From density inequalities to an energy bound: Os⁶⁸⁺

Os⁶⁸⁺ (oxygen-like osmium) has 8 electrons and a fixed nucleus, with H = Σᵢ(−½∇ᵢ² − 76/rᵢ) + W (continuum, nonrelativistic, atomic units), where W sums 1/rᵢⱼ over 28 pairs. A state with density ρ has kinetic energy T ≥ K∫ρ^(5/3) with K = 2.235 (Lieb–Thirring, with Frank, Hundertmark, Jex and Nam's constant), and ⟨W⟩ ≥ D(ρ) − C∫ρ^(4/3) with C = 1.68 (Lieb–Oxford), where D is the Hartree energy. Use them to bound Os⁶⁸⁺'s lowest energy E.

Bounds are rounded outwards (lower ones down, upper ones up). Gaps and percentages come from the printed numbers.

The Hartree–Fock determinant 1s² 2s² 2p⁴ ³P gives E ≤ −9685. It has T = 9685 against K∫ρ^(5/3) = 6777, and a repulsion 105 below its Hartree energy against the allowance C∫ρ^(4/3) = 214 (ρ spherically averaged). So Lieb–Thirring gives away 2908, or 30% of T, and Lieb–Oxford 109.

Without W, Lieb–Thirring gives E ≥ −1.471 × 76² × 8^(1/3) ≥ −16993, where the exact shells give −76²(2/2 + 6/8) ≥ −10108. To keep W, use D(ρ) ≥ ∫Vρ − D(σ), which drops D(ρ − σ) ≥ 0. Here σ is a sum of Gaussians of charges q and radii a, with the potential V = Σq erf(r/a)/r. Then E ≥ 8μ − D(σ) + ∫min[Kρ^(5/3) − Cρ^(4/3) − (76/r − V + μ)ρ], minimized over ρ at each point. With (q, a) = (0.07, 0.0012), (0.43, 0.0057), (1.71, 0.017), (5.81, 0.046) and μ = −610, E ≥ −16554. That is still 6446 below the bare shells.

Instead, apply Lieb–Thirring only to a share ε of T, just to tame the concave term, and keep the rest exact. As f(ρ) = εKρ^(5/3) − Cρ^(4/3) ≥ −C²ρ/(4εK), that costs about εT + 8C²/(4εK) = 9685ε + 2.53/ε, which suggests ε ≈ 0.016. The full bound is best at ε = 0.016, which leaves 8 electrons in h = −0.492∇² − 76/r + V − C²/(0.064K), a shift of about 19.7. Then (q, a) = (1.36, 0.012), (2.87, 0.046), (3.78, 0.073) gives D(σ) ≤ 524.0 (the unrounded sum of self-energies near 61.5, 71.4, 78.1 and cross terms near 92.6, 78.4, 142) and, per electron, the lower bounds 1s² −2756.7, 2s² −651.0, 2p⁴ −638.9, so E ≥ −9371.0 − 524.0 ≥ −9895.

A better line under f is a tangent to its convex envelope g, taken at the local value of σ: f(ρ) ≥ g(σ) + g′(σ)(ρ − σ). For ε = 0.02, g = f above ρ = (C/(2εK))³ = 6636, where the determinant has about 1.9 electrons. Now h = −0.49∇² − 76/r + V + g′(σ), with (q, a) = (0.23, 0.0066), (1.41, 0.015), (6.3, 0.061). The tables give its terms at a few radii (adding V's parts as rounded), and then its filled levels beside the unscreened ones.

r | σ | V | g′(σ)
0.01 | 67400 | 22 + 92 + 116 = 230 | 32.2
0.02 | 17200 | 11 + 66 + 112 = 189 | −8.18
0.05 | 2550 | 5 + 28 + 95 = 128 | −15.8
0.1 | 339 | 2.3 + 14.1 + 61.7 = 78.1 | −15.8
0.2 | 0.107 | 1.1 + 7.0 + 31.5 = 39.6 | −15.8

subshell | electrons | −76²/(1.96n²) | determinant's orbital energy | level ≥
1s | 2 | −2947 | −2743 | −2738.0
2s | 2 | −737 | −638 | −647.1
2p | 4 | −737 | −627 | −637.2

With D(σ) ≤ 524.2 (the unrounded sum of self-energies near 3.20, 52.9, 260 and cross terms near 22.3, 26.6, 160) and ∫[σg′(σ) − g(σ)] ≤ 33.4, E ≥ −9319.0 − 524.2 − 33.4 ≥ −9877. Other shares, with σ refitted, give:

ε | constant shift: E ≥ | tangent: E ≥ | gain
0.005 | −10135 | −10135 | none
0.01 | −9931 | −9929 | 2
0.04 | −10044 | −9918 | 126
0.08 | −10446 | −10040 | 406

Evaluating each step in the determinant splits the gap (uncertified):

step | constant, ε = 0.016 | tangent, ε = 0.02
Lieb–Oxford | 109.0 | 109.0
Lieb–Thirring on εT | 46.5 | 58.2
replacing f by a line | 52.0 | 22.1
D(ρ − σ) | 0.2 | 0.1
the rest (orbital relaxation, mesh and rounding) | 2.3 | 2.6

The pointwise, constant and tangent bounds miss the determinant by 71%, 2.2% and 2.0% of its energy. In the last, Lieb–Oxford causes 57% of the gap. The bound −9877 closes 55% of the bare shells' gap. Onsager's smearing, which needs no share of T, gives the best bound, E ≥ −9769. The pointwise, constant and tangent bounds took 0.2, 0.3 and 1 seconds, but the constant one started from the σ of Onsager's bound, which took 1.